The saturation field of the spin-(1, ½) Ising–Heisenberg two-leg ladder with single-ion anisotropy

Each cell n ∈ ℤ has spins aₙ and bₙ of lengths 1 and ½ (ħ = 1), and

H = H₀ − h Sᶻ_total, with H₀ = Σₙ [aᶻₙaᶻₙ₊₁ + bᶻₙbᶻₙ₊₁ + 0.5 aₙ·bₙ − (aᶻₙ)²].

Bracket h_sat, the least h at which the polarized state is a ground state.

Bounds and percentage ranges are rounded outwards (lower ends down, upper ends up). Excesses come from the printed numbers.

The polarized state has ⟨H₀⟩ = 1 + 1/4 + 0.5 × 1/2 − 1 = 0.5 per cell. A magnon (one spin lowered by a step) of momentum k costs an eigenvalue of h + T, where the Hermitian matrix T has

T_aa = −1.25, T_bb = −1.5, T_ab = 0.25√2.

At every k, det(h + T) = (h − 1)(h − 1.75). The largest root in h is the same at every k (a flat band). Below it a magnon lowers the energy, so h_sat ≥ h₁ = 1.75.

For each spin let ν = s − Sᶻ and β = S⁺/√(2s). Then, summing the quadratic form over sites, H = const + β†(h + T)β + V, with

V = Σₙ [ν(aₙ)ν(aₙ₊₁) + ν(bₙ)ν(bₙ₊₁) + 0.5 ν(aₙ)ν(bₙ) + (h − 3.25) ν(aₙ)(ν(aₙ) − 1)/2].

At h = 1.75, with |A|² = A†A, β†(h + T)β = Σₙ [(1/4) |a⁺ₙ + b⁺ₙ|²]. Magnons attract through ν(aₙ)(ν(aₙ) − 1), so h₁ might not suffice.

N magnons that change H₀ by E prove h_sat ≥ −E/N. A site named twice is lowered twice. On Bloch sums of the magnon pairs a₁a₁, a₁b₁, a₁a₂ and a₁b₂ with momentum 0, H₀ changes by [[−4.5, 0.25√2, 0, 0], [0.25√2, −2.25, 0, 0], [0, 0, −1.5, 0.25√2], [0, 0, 0.25√2, −2.75]], with lowest level at most −4.5542, so h_sat ≥ 2.2771, above h₁. Each row below limits the span from the first magnon to the last, in sites ordered a₁, b₁, a₂, …, which cramps the larger N.

N | greatest span | states | momentum | mean span | h_sat ≥ | above h₁?
2 | 48 | 97 | 0 | 0.02 | 2.27712 | yes
3 | 24 | 600 | 0 | 12.8 | 2.10141 | yes
4 | 12 | 644 | 0 | 8.2 | 2.27712 | yes
5 | 8 | 404 | 0 | 7.3 | 2.16756 | yes
6 | 6 | 144 | 0 | 5.0 | 2.02499 | yes

The two magnons favour a₁a₁ (97.7%) and a₁b₁ (2.3%).

From above, H is the sum of the translates of

K = aᶻ₁aᶻ₂ + bᶻ₁bᶻ₂ + (1/4) (a₁·b₁ + a₂·b₂) − (1/2) [(aᶻ₁)² + (aᶻ₂)²] − h[(1/2) (aᶻ₁ + aᶻ₂ + bᶻ₁ + bᶻ₂)],

whose polarized state lies below all its states with 1, 2, 3 and 4 magnons beyond h ≈ 1.750, 2.277124, 2.020 and 1.139 respectively (no larger number needs more than the highest of these), so h_sat ≤ 2.27713. Adding to K the best terms that cancel between translates leaves this at 2.27713.

So 2.27712 ≤ h_sat ≤ 2.27713, which exceeds h₁ by 30.1 to 30.2%. The lower bound comes from the row with N = 2 and greatest span 48, by a separate certificate that is not printed.

With coupling g on (aᶻₙ)², and 2, 3 and 4 magnons kept within spans of only 32, 16 and 10 sites, which can understate or hide their binding:

g | h₁ | reached at | from 2 to 4 magnons | best upper bound on a₁…b₃
−0.25 | (7 + √3)/4 ≈ 2.1830 | every k | 2.2895 (N = 2) | 2.2896
−0.5 | 2 | every k | 2.2843 (N = 2) | 2.2844
−1.5 | (9 + √17)/8 ≈ 1.6404 | every k | 2.2723 (N = 2) | 2.2724
−2 | (7 + √33)/8 ≈ 1.5931 | every k | 2.2690 (N = 2) | 2.2691
−3 | (3 + √89)/8 ≈ 1.5542 | every k | 2.2646 (N = 2) | 2.2647